Bose–Bose mixture on the plane of coupled ladders at filling 1/2 + 1/4

Each site of the infinite plane of coupled ladders (a square lattice whose horizontal bonds are, column by column, rungs and links) holds any number of bosons a and b, with n = n_a + n_b. A site has 2 leg bonds, 1 rung bond and 1 link bond.
H = −Σ_leg K_ij − 2 Σ_rung K_ij − ½ Σ_link K_ij + Σ u_i, with K_ij = a_i†a_j + b_i†b_j + h.c. and u = (3/2)n_a(n_a − 1) + (3/2)n_b(n_b − 1) + 6n_a n_b.
Bound e, the lowest energy per site at mean density ⟨n_a⟩ = 1/2 and ⟨n_b⟩ = 1/4.

Bounds and percentage ranges are rounded outwards (lower ends down, upper ends up). Gaps and other percentages come from the printed numbers.

Anderson's bound writes H as a sum of overlapping cluster Hamiltonians h, each at least its lowest level. A chemical potential handles the density: replacing u by v = u + 3.12n shifts e by 2.34. Each h conserves N = Σ n, so small N can be diagonalized (levels at or near the minimum are rounded down, to certified floors). For the tail of large N, h is bounded by a sum of one-site floors, since ±K_ij ≤ n_i + n_j, and minimizing over the composition gives u ≥ (3/2)n² − (3/2)n.
A leg bond has h = −K₁₂ + (2/9)(v₁ + v₂). On |a, b⟩, |ab, 0⟩ (symmetrized) it is [104/75, −2; −2, 2.72]. For N = 0…2 the lowest levels, with their (N_a, N_b), are 0, −0.3067 (1, 0), −0.3076 (2, 0). For whole n the floor is (1/3)n² − 0.64n ≥ 0.36n − 2/3 on each end, so h ≥ 0.36N − 4/3, which is at least −0.2534 from N = 3 on.
A rung bond has 2 times the h of a leg bond.
A link bond has 1/2 times the h of a leg bond.
So e ≥ −2.34 − 0.3076 + 1/2 × (−0.6152) + 1/2 × (−0.1538) ≥ −3.033.

For the star of bonds around a site, let h be 0.57u + 1.39n at the centre, plus the mean of 0.2u + 0.67n − K over its 2 leg neighbours, plus 0.19u + 0.7n − K for its rung neighbour, plus 0.04u + 0.18n − 0.25K for its link neighbour. For N = 0…6 the lowest levels, with their (N_a, N_b), are 0, −0.369 (1, 0), −0.567 (2, 0), −0.6511 (3, 0), −0.651 (4, 0), −0.579 (5, 0), −0.442 (6, 0), and none is below −0.240 from there to N = 10. For whole n the floor is 0.855n² − 1.715n ≥ 0.3n − 1.16 on the centre, 0.15n² − 0.315n ≥ 0.3n − 0.63 on each of 2 tips, 0.285n² − 0.585n ≥ 0.3n − 0.63 on one tip and 0.06n² − 0.13n ≥ 0.3n − 0.76 on one tip, so h ≥ 0.3N − 3.81, which is at least −0.51 from N = 11 on. The stars add up to H with u replaced by u + 2.94n, so e ≥ −2.205 − 0.6511 ≥ −2.857.

Trial states bound e from above. The best Gutzwiller product of one-site states that was found without phase separation has probabilities P(0), P(1), … ≈ 0.398, 0.467, 0.123, 0.012, <0.001, … with |⟨a⟩| = 0.69 and |⟨b⟩| = 0.48. From its unrounded amplitudes, on-site energy 0.6402 and hopping −3.1521 give e ≤ −2.511. Products of clusters of 2 sites, holding all the rung bonds, give −2.548. Separating the species, each at density 3/4, in a cluster product, gives 2/3 × (−2.737) + 1/3 × (−2.737), or e ≤ −2.737.

In the table, a cluster's bonds first have equal weights within a class, each with its share of its ends. Then each u, n_a, n_b and bond gets its own weight. The chemical potential is optimized for every entry. Sectors up to the listed N (lower for a row's smaller clusters) are certified one by one, on symmetric states, which hold the lowest level by Perron–Frobenius. Gaps from the reweighted bounds to −2.737 are relative to T = 3.25, the size of the hopping energy in the phase-separated state.
clusters | sites | N ≤ | states in the largest sector | e ≥ (equal) | e ≥ (reweighted) | gap | seconds
bonds | 2, 2, 2 | 18 | 50 | −3.032 | −3.032 | 9.1% | 3
pairs of adjacent bonds of one class + rung bonds + link bonds | 3, 2, 2 | 6 | 52 | −3.007 | −2.987 | 7.7% | 0.3
4-rings | 4, 4 | 7 | 175 | −2.912 | −2.907 | 5.2% | 0.6
stars | 5 | 10 | 8516 | −2.858 | −2.856 | 3.7% | 7

Once averaged over the lattice's symmetries, a state has the same ⟨n⟩, ⟨u⟩ and ⟨K⟩ throughout each class, and reweighting exploits that. The optimum of the equally weighted stars has these uncertified averages:
part | averages | its best share of the class's u or K
α: 1 site of degree 4 | ⟨n⟩ = 0.75, ⟨u⟩ = 0.450 | 0.57
β: 2 sites of degree 1 | ⟨n⟩ = 0.74, ⟨u⟩ = 0.409 | 0.20
γ: 1 site of degree 1 | ⟨n⟩ = 0.76, ⟨u⟩ = 0.420 | 0.19
δ: 1 site of degree 1 | ⟨n⟩ = 0.74, ⟨u⟩ = 0.389 | 0.04
2 leg bonds α–β | ⟨K⟩ = 1.45 | 1.00
1 rung bond α–γ | ⟨K⟩ = 1.48 | 1.00
1 link bond α–δ | ⟨K⟩ = 1.42 | 1.00
After reweighting, ⟨u⟩ = 0.433 on sites, ⟨K⟩ = 1.46 on leg bonds, ⟨K⟩ = 1.47 on rung bonds and ⟨K⟩ = 1.44 on link bonds. Leaving the weights of n or of u unoptimized gives −2.857 or −2.858. With all weights free, also making equivalent sites agree on every P(n) up to n = 4 adds nothing visible. At the reweighted optimum (−2.856) the 5-site cluster has N = 3 and 4 with weights 0.25 and 0.75. Thus −2.856 ≤ e ≤ −2.737, and the Gutzwiller bound is too high by 6.9% to 11% of T.

With the hopping scaled by s, using reweighted 4-rings:
s | e ≥ | Gutzwiller e ≤
1/4 | −0.533 | −0.359
1/2 | −1.285 | −0.998
3/4 | −2.087 | −1.735
5/4 | −3.735 | −3.308
3/2 | −4.567 | −4.116
2 | −6.240 | −5.753
As e is concave in s, the true hopping energy at s = 1 is at least (−6.24 + 2.737)/1 = −3.503 and at most (−2.737 + 0.533)/0.75 < −2.938.